A moment hierarchy for spins 1 on a triangulated polyhedron with 12 vertices

All 12 sites have spin s = 1. H = Σ J Sᵢ·Sⱼ over 30 bonds:
J = 1 on the path 1–2–…–12, 1–4, 1–8, 1–9, 2–4, 2–7, 2–8, 3–5, 3–7, 4–9, 4–10, 5–7, 5–10, 6–10, 6–11, 7–11, 8–11, 8–12, 9–12, 10–12
It has 531,441 states and 8 site symmetries. Enclose its ground-state energy E₀.

Bounds are rounded outwards (lower ones down, upper ones up). Gaps and percentages come from the printed bounds.

Luttinger–Tisza. As a matrix, J + diag(μ) ⪰ 0 for μ = 1.58 on {1,3,6,12}, 2.82 on {2,5,9,11} and 2.32 on {4,7,8,10}. Then H + ½Σ μSᵢ² is a sum of squares, and E₀ ≥ −½Σ μ s(s+1) = −½(4×1.58×2 + 4×2.82×2 + 4×2.32×2) ≥ −26.880. With s² instead, unentangled states have ⟨H⟩ ≥ −13.440.

Or split H into solvable pieces and their symmetry images, and add up the minima. S(A) sums the spins on the sites A:
  0.25 S(1,2,4)² ≥ 0 [8 images]
  0.25 S(1,2,8)² ≥ 0 [8 images]
  0.25 S(2,7,8)² ≥ 0; likewise S(4,5,10)², S(4,9,10)² and S(7,8,11)²
Pairs in several pieces get their full J: 2×0.5 = 1 on 1–2, 1–4, 2–4, 2–7, 4–10 (and pairs equivalent by symmetry). Subtract the squares' s(s+1) terms, 15×2 = 30. So E₀ ≥ −30.

From above, couple spins of sizes a and b to c (a ⊗ b → c), step by step. In a coupled state Sᵢ acts as gᵢS(A) (projection theorem), with g = 1 at first. Joining A to B adds the energy K times the product S(A)·S(B), where K = Σ J gᵢgⱼ over the bonds between them:
  Align S(1,7,10) to 3: g = 1/3.
  Align S(2,5) to 2: g = 1/2.
  Align S(4,6,8) to 3: g = 1/3.
  Align S(9,11) to 2: g = 1/2.
  S(1,7,10) with S(4,6,8), 3 ⊗ 3 → 2: product (6 − 12 − 12)/2 = −9, K = 6×1×(1/3)×(1/3) = 2/3, energy −6; g scales by 1/2 and 1/2.
  S(9,11) with S₁₂, 2 ⊗ 1 → 1: product (2 − 6 − 2)/2 = −3, K = 2×1×(1/2) = 1, energy −3; g scales by (6 − 3)/2 = 3/2 and −1/2.
  S(1,4,6,7,8,10) with S(9,11,12), 2 ⊗ 1 → 1: product (2 − 6 − 2)/2 = −3, K = 8×1×(1/6)×(3/4) + 2×1×(−1/2)×(1/6) = 5/6, energy −2.5; g scales by (6 − 3)/2 = 3/2 and −1/2.
  S(1,4,6…12) with S₃, 1 ⊗ 1 → 2: product (6 − 2 − 2)/2 = 1, K = 2×1×(1/4) = 0.5, energy 0.5; g scales by 1/2 and 1/2.
  S(1,3,4,6…12) with S(2,5), 2 ⊗ 2 → 0: product (0 − 6 − 6)/2 = −6, K = 8×1×(1/8)×(1/2) + 2×1×(1/2)×(1/2) = 1, energy −6.
So E₀ ≤ −2×6 − 3 − 2.5 + 0.5 = −17, with S = 0.

Matrix-product states of spin 0 keeping 10, 30, 100 and 141 multiplets (3 s) certify E₀ ≤ −17.696, −18.264, −18.366 and −18.368. From below, minimize ⟨H⟩ over moments that obey ⟨O†O⟩ ≥ 0 for O in a growing span of operators, and two commutator conditions that any ground state meets. Quadratics are Sᵢ·Sⱼ, Sᵢ×Sⱼ and the symmetric traceless tensors SᵢᵃSⱼᵇ (also with i = j). Gaps are relative to the best trial energy, −18.368:
  the identity and the 12 spins, which is Luttinger–Tisza with the best μ (13 moments, <0.1 s): E₀ ≥ −26.818, gap 46%
  + quadratics on the 30 bonds (199 moments, 0.1 s): E₀ ≥ −19.908, gap 8.4%
  + quadratics on 64 pairs within distance 2 (330 moments, 0.3 s): E₀ ≥ −19.449, gap 5.9%
  + quadratics on all 66 pairs (330 moments, 0.3 s): E₀ ≥ −19.438, gap 5.8%
  + ⟨[H, Sᵢ·Sⱼ×Sₖ]⟩ = 0 (330 moments, 0.2 s): E₀ ≥ −19.418, gap 5.7%
  + ⟨[O†, [H, O]]⟩ ≥ 0 (330 moments, 1 s): E₀ ≥ −19.281, gap 5.0%
So −1.6068 ≤ E₀/12 ≤ −1.5306. Entanglement gains at least −13.44 + 18.368 = 4.928, and the enclosure's width, 0.913, is 19% of that.

The quadratics gain 7.38 in reaching −19.438. That bound falls to −20.260 (11% of the gain lost) without Sᵢ·Sⱼ, falls to −23.626 (57% of the gain lost) without Sᵢ×Sⱼ and falls to −19.463 (under 1% of the gain lost) without the tensors.

Uncertified mean ⟨Sᵢ·Sⱼ⟩ in the last relaxation (trial state in brackets), for 44 of the 66 pairs:
  distance 1: −0.833 (−0.842) on 8 pairs like 1–2, −0.525 (−0.470) on 8 pairs like 1–4, −0.527 (−0.431) on 4 pairs like 2–4, −0.678 (−0.596) on 8 pairs like 2–7, −0.443 (−0.688) on 2 pairs like 4–10
  distance 2: 0.374 (0.195) on 4 pairs like 1–3, −0.278 (−0.331) on 8 pairs like 1–5
  distance 3: −0.417 (−0.373) on 2 pairs like 1–6
The pieces' gap of 63% arises as the trial state's unrounded correlations give 0.25 S(1,2,4)² ≈ 0.63 against 0, 0.25 S(1,2,8)² ≈ 0.55 against 0 and 0.25 S(2,7,8)² ≈ 0.56 against 0.

With ⟨H⟩ at most the trial energy, quadratics and commutators certify that in any ground state ⟨Sᵢ·Sⱼ⟩, averaged over the 4 pairs like 2–4, is in [−1.113, 0.158], which leaves its sign open. Likewise S(S+1) ≤ 5.5, so the total spin is at most 1.